Choosing operators to bound an observable: 3 electrons in 4 orbitals of NaS at 4.50 Å

NaS, with its nuclei 4.50 Å apart along z. We keep 3 electrons in 4 atom-centred combinations of ROHF/cc-pVDZ orbitals of the doublet, and freeze the other 24. They are 1 = sp(Na→S), 2 = p(S→Na), 3 = py(S), 4 = sp(Na).

Let a_p and b_p remove an up and a down electron from orbital p, and E_pq = a_p†a_q + b_p†b_q. Then H = Σ h_pq E_pq + ½ Σ (pq|rs) (E_pq E_rs − δ_qr E_ps) is defined by these rounded integrals, with h_pq = h_qp and (pq|rs) = (qp|rs) = (rs|pq). Any others are set to zero. That can drop small repulsion integrals, apart from their mean field, which we add to h. With that and the rounding, this H is only a model of the active space. Energies are in millihartree.
h11 = −482, h22 = −1069, h33 = −1014, h44 = −329, h12 = −43, h14 = 1, h24 = 26
(11|11) = 231, (11|22) = 165, (11|33) = 148, (11|44) = 154, (22|22) = 482, (22|33) = 411, (22|44) = 101, (33|33) = 461, (33|44) = 94, (44|44) = 212
(12|12) = 3, (14|14) = 11, (23|23) = 30
(11|12) = 5, (11|24) = −6, (22|12) = 4, (22|14) = −19, (22|24) = −7, (33|14) = −16, (33|24) = −6, (44|14) = 20, (44|24) = 3
(12|14) = −3

E₀ is the lowest energy of this finite-basis H for 3 electrons with total spin 1/2. ⟨H⟩ is linear in the moments γ_pq = ⟨E_pq⟩ and Γ(pq|rs) = ⟨E_pq E_rs⟩ − δ_qr γ_ps, the spin-free one- and two-electron reduced density matrices (RDMs). As H is real, we can take the state to be real, with γ_pq = γ_qp and Γ(pq|rs) = Γ(rs|pq) = Γ(qp|sr). Minimizing ⟨H⟩ over all values of the moments that meet a chosen set of necessary conditions is a semidefinite program, and gives a lower bound (the variational 2-RDM method, or bootstrap).

Our operators are the excitations E_pq, the triplet excitations M_pq = √6 b_p†a_q, the singlet pairs S_pq = b_q a_p + b_p a_q, the triplet pairs T_pq = √6 a_q a_p, the hole pairs S† and T†, and c_p = √2 a_p and c†. The square roots only clear fractions. Averaging a state over all directions of its spin leaves γ and Γ unchanged, so we always do so, for trial states too. Then γ and Γ determine the averages of our operators' products. Normal ordering gives
⟨E_pq†E_rs⟩ = δ_pr γ_qs + Γ(qp|rs)
⟨M_pq†M_rs⟩ = 3δ_pr γ_qs − Γ(qp|rs) − 2Γ(qs|rp)
⟨S_pq†S_rs⟩ = Γ(pr|qs) + Γ(ps|qr)
For holes, add 2δ_pq w_rs + 2δ_rs w_pq − δ_ps w_rq − δ_rq w_ps to each Γ(pq|rs), where w = δ − γ.

The N-representability conditions that we impose are:
- Sum rules, two for the number of electrons and one for the total spin: Σ γ_pp = 3, Σ_r Γ(pq|rr) = 2γ_pq and Σ Γ(pq|qp) = 0.
- Box bounds: 0 ≤ γ_pp ≤ 2, 0 ≤ Γ(pp|qq) ≤ 4, and any other γ is within ±1 and Γ within ±2.
- ⟨A†A⟩ ≥ 0 for each single operator A above.
- The square O†O has ⟨O†O⟩ ≥ 0 for every real combination O of the operators in a chosen basis, so that their moment matrix ⟨A†B⟩ is positive semidefinite. It has a block for each type of operator, and the constant 1 counts as type E. Complete blocks give the P (S, T), Q (S†, T†) and G (E, M) conditions.

This H is small enough to diagonalize, so we do that first. To make a trial state, we take the main kets of the exact lowest state, and optimize and round their amplitudes. This trial state, which we don't normalize, gives an upper bound. In its kets, pq creates the singlet pair a_p†b_q† + a_q†b_p†, pp creates a_p†b_p†, and a lone p creates a_p†.
ψ = 50|22 3⟩ + 41|12 3⟩ + 12|23 1⟩ − 8|34 2⟩ + 5|11 3⟩ − 4|23 4⟩
Its energy is U ≈ −1928.610. The orbitals hold 0.51, 1.47, 1.00 and 0.02 electrons. By the gap we mean U minus the lower bound, and by a gain or loss a rise or fall of the lower bound. We also solve with complete blocks beforehand, and use that bound and E₀ to judge our progress and decide when to stop.

We want to bound X = −0.25Γ(33|44) − 0.5Γ(34|43) in the lowest state with this number and spin. It is the correlation of the spins in orbitals 3 and 4, ⟨s_3·s_4⟩, and is −0.009 in ψ. That lowest state has ⟨H⟩ ≤ U, so we add that to the conditions, and find the least and the greatest X that they allow. We start from 41 operators, add 2 by a greedy search for the energy's bound, and drop 22 that add little to it. That gives this basis:
Block E: 1, E11, E12, E14, E21, E22, E44
Block M: M21
Block S: all but S13, S14, S23 and S34
Block S†: S11†, S12†, S22†, S33†
Block c: all but c3

We first find the interval that complete blocks allow, so that we can stop if ours gets nearly as narrow. At each step we look for single operators or groups of up to three that would rule out the solution at either end, and shortlist them by cheap estimates that use ψ. We try each candidate by solving for both ends again, and keep the one that narrows the interval most per operator. Those that we show or work through are picked afterwards: the winner, the best for each end and for the energy, and a sample that favours the better ones. We give each with the lowest eigenvalue that its block would have at each end's solution, and with what it would gain for the energy's own lower bound. The ends are rounded outwards, and their rises and falls follow from the rounded ends. Choices are made before rounding, and ties or very near ties are broken arbitrarily. Gains, losses and computed bounds follow from the rounded gaps, so a very small gain or loss shows as zero. Moments, matrix entries, weights and other diagnostics are each rounded from unrounded values, so they can disagree in the last digits, or show as zero when small. Numbers are computed in floating point unless they are called proved. Proved bounds are also rounded outwards, and the proof rounds U up. By the minimizer we mean the optimal moments, taken near their analytic centre if they aren't unique.

Step 1. Now −0.337 ≤ X ≤ 0.113, and the gap is 8.71. We try 20 candidates, and show 9.
The solution with the least X has Γ(14|44) = −0.33 (0.00 in ψ; coefficient 40 in ⟨H⟩, counting every term with this moment), Γ(11|44) = 0, Γ(14|41) = 0 and Γ(44|44) = 0.00. For O = S14 + S44,
⟨O†O⟩ = [Γ(11|44) + Γ(14|41)] + 2Γ(44|44) + 4Γ(14|44) = 0.00 + 0.00 − 1.32 = −1.32, against 0 in ψ.
add | eigenvalue at the least X | at the greatest | rise of the least X | fall of the greatest | gain for the energy
E24, E33, E42 | −0.88 | −0.78 | 0.028 | 0.009 | 0.74
E41 | −0.34 | −0.28 | 0.032 | 0.011 | 0.02
E42 | −0.48 | −0.44 | 0.021 | 0.007 | 0.02
M11, M22, M24 | −1.9 | −2.0 | 0.032 | 0.017 | 1.15
M14 | −0.0027 | −0.0045 | 0.000 | 0.000 | 0.00
M41 | −0.51 | −0.49 | 0.000 | 0.000 | 0.00
S14 | −0.76 | −0.78 | 0.154 | 0.052 | 2.76
S44† | −0.0018 | −0.0018 | 0.000 | 0.000 | 0.02
T12, T14 | −1.1 | −1.0 | 0.000 | 0.000 | 0.00
We keep S14, which takes a singlet pair from sp(Na→S) and sp(Na).

Step 2. Now −0.183 ≤ X ≤ 0.061, and the gap is 5.95. We try 15 candidates, and show 9.
The solution with the least X has Γ(11|24) = −0.508 (0.00 in ψ; coefficient −12 in ⟨H⟩), Γ(12|24) = 0.437 (0.07 in ψ; coefficient 0 in ⟨H⟩), γ11 = 0.514, γ12 = 0.616, γ22 = 1.251, Γ(11|11) = 0.002, Γ(11|12) = 0.028, Γ(12|21) = 0.51 and Γ(24|42) = 0.24. For O = E11 − 0.5 E12 + 0.5 E42,
⟨O†O⟩ = [γ11 + Γ(11|11)] + 0.25[γ22 + Γ(12|21)] + 0.25[γ22 + Γ(24|42)] − [γ12 + Γ(11|12)] + Γ(11|24) − 0.5Γ(12|24) = 0.516 + 0.440 + 0.373 − 0.644 − 0.508 − 0.219 = −0.042, against 0.54 in ψ.
add | at the least | at the greatest | rise | fall | energy
E42 | −0.22 | −0.22 | 0.038 | 0.012 | 0.99
M22 | −0.026 | −0.026 | 0.002 | 0.000 | 0.01
M24 | −0.22 | −0.22 | 0.002 | 0.000 | 0.20
M41 | −0.13 | −0.13 | 0.008 | 0.002 | 0.00
S14† | −0.0052 | −0.0052 | 0.001 | 0.000 | 0.05
S24† | −0.45 | −0.45 | 0.010 | 0.003 | 0.61
T12, T14 | −1.0 | −1.0 | 0.046 | 0.015 | 1.26
T12, T14, T24 | −1.1 | −1.1 | 0.071 | 0.023 | 1.65
T14, T24 | −0.28 | −0.28 | 0.025 | 0.008 | 0.57
We keep E42, which moves an electron from p(S→Na) to sp(Na).

Step 3. Now −0.145 ≤ X ≤ 0.049, and the gap is 4.96. We try 16 candidates, and show 8.
The solution with the least X has Γ(13|32) = 0 (−0.21 in ψ; coefficient 0 in ⟨H⟩), Γ(13|31) = −0.26 (0.02 in ψ; coefficient 0 in ⟨H⟩), γ22 = 1.28 (1.47 in ψ), γ11 = 0.54, γ12 = 0.66 and Γ(23|32) = −0.97. For O = E31 − E32,
⟨O†O⟩ = [γ11 + Γ(13|31)] + [γ22 + Γ(23|32)] − 2[γ12 + Γ(13|32)] = 0.28 + 0.31 − 1.32 = −0.73, against 0.029 in ψ.
add | at the least | at the greatest | rise | fall | energy
E31, E32 | −0.37 | −0.20 | 0.000 | 0.000 | 0.00
E41 | −0.0068 | −0.0068 | 0.004 | 0.002 | 0.19
M11, M22 | −0.083 | −0.083 | 0.009 | 0.003 | 0.00
M24 | −0.32 | −0.32 | 0.005 | 0.002 | 0.00
M33 | −0.11 | −0.11 | 0.000 | 0.000 | 0.00
M44 | −0.019 | −0.019 | 0.001 | 0.001 | 0.00
T12, T24 | −0.35 | −0.35 | 0.006 | 0.002 | 0.00
T14, T24 | −0.28 | −0.28 | 0.028 | 0.010 | 0.23
We keep T14 and T24.

Step 4. Now −0.117 ≤ X ≤ 0.039, and the gap is 4.73. We try 15 candidates, and show 8.
The solution with the least X has γ14 = 0.227 (0.09 in ψ; coefficient 2 in ⟨H⟩), Γ(22|44) = 0.152 (0.02 in ψ), γ11 = 0.521, γ44 = 0.155, Γ(11|22) = 0.512, Γ(12|21) = 0.51, Γ(12|24) = 0.128, Γ(14|22) = 0.232 and Γ(24|42) = 0.15. For O = M24 − 0.9 M21,
⟨O†O⟩ = [3γ44 − 2Γ(22|44) − Γ(24|42)] + 0.81[3γ11 − 2Γ(11|22) − Γ(12|21)] − 1.8[3γ14 − Γ(12|24) − 2Γ(14|22)] = 0.011 + 0.023 − 0.160 = −0.126, against 0.049 in ψ.
add | at the least | at the greatest | rise | fall | energy
E24 | −0.024 | −0.024 | 0.000 | 0.000 | 0.15
M11, M22, M24 | −0.36 | −0.36 | 0.025 | 0.008 | 0.86
M22, M24 | −0.17 | −0.17 | 0.010 | 0.003 | 0.46
M24 | −0.071 | −0.071 | 0.000 | 0.000 | 0.02
M33 | −0.11 | −0.11 | 0.000 | 0.000 | 0.00
S14†, S24† | −0.14 | −0.14 | 0.006 | 0.002 | 0.27
S44† | −0.00059 | −0.00059 | 0.000 | 0.000 | 0.00
T12 | −0.28 | −0.28 | 0.010 | 0.003 | 0.50
We keep T12, which takes a triplet pair from sp(Na→S) and p(S→Na).

Step 5. Now −0.1062 ≤ X ≤ 0.0354, and the gap is 4.23. We try 15 candidates, and show 5.
The solution with the least X has Γ(12|21) = 0.52 (0.42 in ψ; coefficient 3 in ⟨H⟩) and Γ(11|22) = 0.525 (0.504 in ψ). For A = M21 and B = M14,
⟨A†A⟩ = 3γ11 − 2Γ(11|22) − Γ(12|21) = 0.0090
⟨A†B⟩ = −3Γ(12|14) = −0.080, ⟨B†B⟩ = 3γ44 − 2Γ(11|44) − Γ(14|41) = 0.42
So O = A + 0.2B has ⟨O†O⟩ = −0.0062, against 0.10 in ψ.
add | at the least | at the greatest | rise | fall | energy
E24 | −0.045 | −0.045 | 0.0160 | 0.0053 | 0.36
M14 | −0.0062 | −0.0062 | 0.0001 | 0.0000 | 0.00
M22 | −0.022 | −0.022 | 0.0021 | 0.0007 | 0.01
M22, M24 | −0.040 | −0.040 | 0.0109 | 0.0036 | 0.34
S24† | −0.057 | −0.057 | 0.0113 | 0.0037 | 0.25
We keep E24, which moves an electron from sp(Na) to p(S→Na).

Step 6. Now −0.0902 ≤ X ≤ 0.0301, and the gap is 3.87. We try 11 candidates, and show 8.
The solution with the least X has Γ(22|22) = 0.69 (0.95 in ψ). For A = S22†, B = S12† and C = S24†,
⟨A†A⟩ = 4 − 4γ22 + 2Γ(22|22) = 0.0325
⟨A†B⟩ = −2γ12 + 2Γ(12|22) = −0.1955, ⟨B†B⟩ = 2 − γ11 − γ22 + Γ(11|22) + Γ(12|21) = 1.176
⟨A†C⟩ = −2γ24 + 2Γ(22|24) = −0.003, ⟨B†C⟩ = −γ14 + Γ(12|24) + Γ(14|22) = 0.25, ⟨C†C⟩ = 2 − γ22 − γ44 + Γ(22|44) + Γ(24|42) = 0.78
So O = A + 0.18B − 0.05C has ⟨O†O⟩ = −0.0020, against 0.0020 in ψ.
add | at the least | at the greatest | rise | fall | energy
E41 | −0.00027 | −0.00027 | 0.0001 | 0.0000 | 0.00
M11 | −0.00058 | −0.00058 | 0.0000 | 0.0000 | 0.00
M14 | −0.000010 | −0.000011 | 0.0000 | 0.0000 | 0.00
M33 | −0.11 | −0.11 | 0.0000 | 0.0000 | 0.00
S14†, S24†, S44† | −0.0042 | −0.0042 | 0.0007 | 0.0002 | 0.02
S14†, S44† | −0.0037 | −0.0037 | 0.0007 | 0.0002 | 0.02
S24† | −0.0025 | −0.0025 | 0.0006 | 0.0002 | 0.02
S44† | −0.0015 | −0.0015 | 0.0003 | 0.0001 | 0.01
We keep S24†, which puts a singlet pair into p(S→Na) and sp(Na).

We have added 7 operators. We stop here, because our limited search finds no candidate that gains much per operator, though a wider one might. A greedy search for the energy's bound, in which we allow larger groups, would have added E42, M11, M22, M24, M44 and S14 instead. It takes one more step, which we undo because it gains less per operator than this search's threshold for a last step, about 1.4% of the gap. For X the threshold was 0.4% of the interval's width, so the comparison isn't on equal terms.
basis | least X | greatest X | energy's gap
chosen for X | −0.090 | 0.030 | 3.85
chosen for the energy | −0.092 | 0.031 | 3.87
complete | −0.036 | 0.001 | 0.820

For a proof, we bound H + fX from below with our basis, where 1/|f| is about the multiplier of the energy condition at each end. The certificates, rounded to rational numbers and verified in exact arithmetic, prove that in every state with this number and spin:
⟨H⟩ + 70X ≥ −1934.89, so ⟨H⟩ ≤ −1928.60 gives X ≥ −0.090.
⟨H⟩ − 210X ≥ −1934.89, so ⟨H⟩ ≤ −1928.60 gives X ≤ 0.030.
So we have proved −0.090 ≤ X ≤ 0.030 in the lowest state of this H with this number and spin. The exact state from our earlier diagonalization has X ≈ −0.011.